Sharing out the kinetic energy in Be₃LiH₂¹⁶⁺ as a piece of the diamond lattice

Nuclei 1–6, of charges 1, 3, 4, 4, 1, 4, are fixed at (0,2,1), (1,1,2), (1,3,0), (2,0,1), (2,2,3) and (3,3,2), in units of 0.5/√3. An electron in ℝ³, at distances r₁, …, r₆ from them, has H = −½Δ − 1/r₁ − 3/r₂ − 4/r₃ − 4/r₄ − 1/r₅ − 4/r₆ in atomic units. How well do fragments of fewer than 6 nuclei bound its ground energy E from below?

Bounds are rounded outwards (lower ones down, upper ones up). Gaps, and the percentages of them closed, come from the printed bounds.

The point group Cs makes the sites within {1,5} and {3,6} equivalent. The distances are
site | to 1 | to 2 | to 3 | to 4 | to 5 | to 6
1 | 0 | 0.5 | 0.5 | 0.816 | 0.816 | 0.957
2 | 0.5 | 0 | 0.816 | 0.5 | 0.5 | 0.816
3 | 0.5 | 0.816 | 0 | 0.957 | 0.957 | 0.816
4 | 0.816 | 0.5 | 0.957 | 0 | 0.816 | 0.957

If H is an average of Hamiltonians with charges on fewer sites, E is at least the average of their ground energies, since H's ground state is a trial state for each of these fragments. If each fragment's weight is shared among its images under Cs, it's enough to match the total charges 2 on {1,5}, 3 on {2}, 8 on {3,6} and 4 on {4}. Single atoms do best with charge 17 each and the weights 2/17, 3/17, 8/17 and 4/17, which gives E ≥ −144.5. For more sites, a search with linear programs picks weights, and charges in steps of 1. Beyond pairs it skips some sets of sites, favouring the most spread out. Pairs are certified in spheroidal coordinates, larger fragments by Birman–Schwinger.

With nearest-neighbour pairs:
−½Δ − 3/r₁ − 12/r₃ (sites 0.5 apart) ≥ −78.02, weight 2/3
−½Δ − 9/r₂ − 12/r₄ (sites 0.5 apart) ≥ −90.21, weight 1/3
The charges add up: (2/3)(3) = 2 on {1,5}; (1/3)(9) = 3 on {2}; (2/3)(12) = 8 on {3,6}; (1/3)(12) = 4 on {4}. So E ≥ −(2/3)(78.02) − (1/3)(90.21) ≥ −82.09.

With all pairs:
−½Δ − 9/r₁ − 9/r₅ (sites 0.816 apart) ≥ −51.87, weight 1/18
−½Δ − 8/r₁ − 8/r₆ (sites 0.957 apart) ≥ −40.58, weight 1/8
−½Δ − 9/r₂ − 9/r₃ (sites 0.816 apart) ≥ −51.87, weight 1/3
−½Δ − 8/r₃ − 8/r₄ (sites 0.957 apart) ≥ −40.58, weight 3/8
−½Δ − 9/r₃ − 9/r₄ ≥ −50.03, weight 1/9
The charges add up: (1/18)(18) + (1/8)(8) = 2 on {1,5}; (1/3)(9) = 3 on {2}; (1/8)(8) + (1/3)(9) + (3/8)(8) + (1/9)(9) = 8 on {3,6}; (3/8)(8) + (1/9)(9) = 4 on {4}. So E ≥ −(1/18)(51.87) − (1/8)(40.58) − (1/3)(51.87) − (3/8)(40.58) − (1/9)(50.03) ≥ −46.03.

With triples:
−½Δ − 5/r₁ − 5/r₄ − 5/r₆ (sites 0.816, 0.957, 0.957 apart) ≥ −25.52, weight 1/35
−½Δ − 6/r₁ − 6/r₄ − 6/r₆ ≥ −33.05, weight 13/42
−½Δ − 5/r₂ − 6/r₃ − 5/r₄ (sites 0.816, 0.5, 0.957 apart) ≥ −32.21, weight 2/7
−½Δ − 6/r₂ − 6/r₃ − 6/r₆ (sites 0.816, 0.816, 0.816 apart) ≥ −34.84, weight 11/42
−½Δ − 5/r₃ − 5/r₄ − 5/r₆ (sites 0.957, 0.816, 0.957 apart) ≥ −25.52, weight 4/35
The charges add up: (1/35)(5) + (13/42)(6) = 2 on {1,5}; (2/7)(5) + (11/42)(6) = 3 on {2}; (1/35)(5) + (13/42)(6) + (2/7)(6) + (11/42)(12) + (4/35)(10) = 8 on {3,6}; (1/35)(5) + (13/42)(6) + (2/7)(5) + (4/35)(5) = 4 on {4}. So E ≥ −(1/35)(25.52) − (13/42)(33.05) − (2/7)(32.21) − (11/42)(34.84) − (4/35)(25.52) ≥ −32.21.

With quadruples:
−½Δ − 4/r₁ − 3/r₂ − 4/r₄ − 5/r₆ (sites 0.5, 0.816, 0.957, 0.5, 0.816, 0.957 apart) ≥ −27.91, weight 1/17
−½Δ − 3/r₁ − 3/r₃ − 4/r₄ − 4/r₅ (sites 0.5, 0.816, 0.816, 0.957, 0.957, 0.816 apart) ≥ −22.41, weight 3/17
−½Δ − 4/r₁ − 4/r₃ − 5/r₄ − 5/r₅ ≥ −30.91, weight 1/17
−½Δ − 4/r₂ − 4/r₃ − 3/r₄ − 4/r₆ (sites 0.816, 0.5, 0.816, 0.957, 0.816, 0.957 apart) ≥ −25.12, weight 1/17
−½Δ − 4/r₂ − 5/r₃ − 4/r₄ − 5/r₆ ≥ −30.91, weight 11/17
The charges add up: (1/17)(4) + (3/17)(7) + (1/17)(9) = 2 on {1,5}; (1/17)(3) + (1/17)(4) + (11/17)(4) = 3 on {2}; (1/17)(5) + (3/17)(3) + (1/17)(4) + (1/17)(8) + (11/17)(10) = 8 on {3,6}; (1/17)(4) + (3/17)(4) + (1/17)(5) + (1/17)(3) + (11/17)(4) = 4 on {4}. So E ≥ −(1/17)(27.91) − (3/17)(22.41) − (1/17)(30.91) − (1/17)(25.12) − (11/17)(30.91) ≥ −28.90.

All 6 nuclei together, with 10 Sturmian shells each, give −28.07 ≤ E ≤ −27.95 in 2.4 s. Gaps are measured from −27.95.
fragments | site sets tried | lower | gap/(−E) | previous gap closed | added time
atoms | 4 | −144.5 | 417% | – | –
nearest-neighbour pairs | 3 | −82.09 | 194% | 54% | 0.6 s
all pairs | 9 | −46.03 | 65% | 67% | 0.6 s
triples | 9 | −32.21 | 15% | 76% | 16 s
quadruples | 7 | −28.90 | 3.4% | 78% | 34 s

By weight, the chosen pairs are 0.902 apart, against 0.748 over all 15 pairs. Searching again without one pair and its equivalents takes −46.03 to −49.57 for {2,3}, −49.18 for {3,4}, −46.23 for {1,6} and −46.03 for {1,5}. The pair bound lets each fragment choose its own state, with these uncertified moments:
state | ⟨−½Δ⟩ | ⟨1/r⟩ at 1,5 | ⟨1/r⟩ at 2 | ⟨1/r⟩ at 3,6 | ⟨1/r⟩ at 4
{1,5}, charges 9, 9 | 38.9 | 5.04 | – | – | –
{1,6}, charges 8, 8 | 30.9 | 4.47 | – | 4.47 | –
{2,3}, charges 9, 9 | 38.9 | – | 5.04 | 5.04 | –
{3,4}, charges 8, 8 | 30.9 | – | – | 4.47 | 4.47
{3,4}, charges 9, 9 | 39.8 | – | – | 4.99 | 4.99
all 6 | 6.9 | 1.80 | 2.72 | 1.69 | 2.42
On average they pay 35.0 of kinetic energy for 81.0 of attraction, where the real state pays 6.9 for 34.9.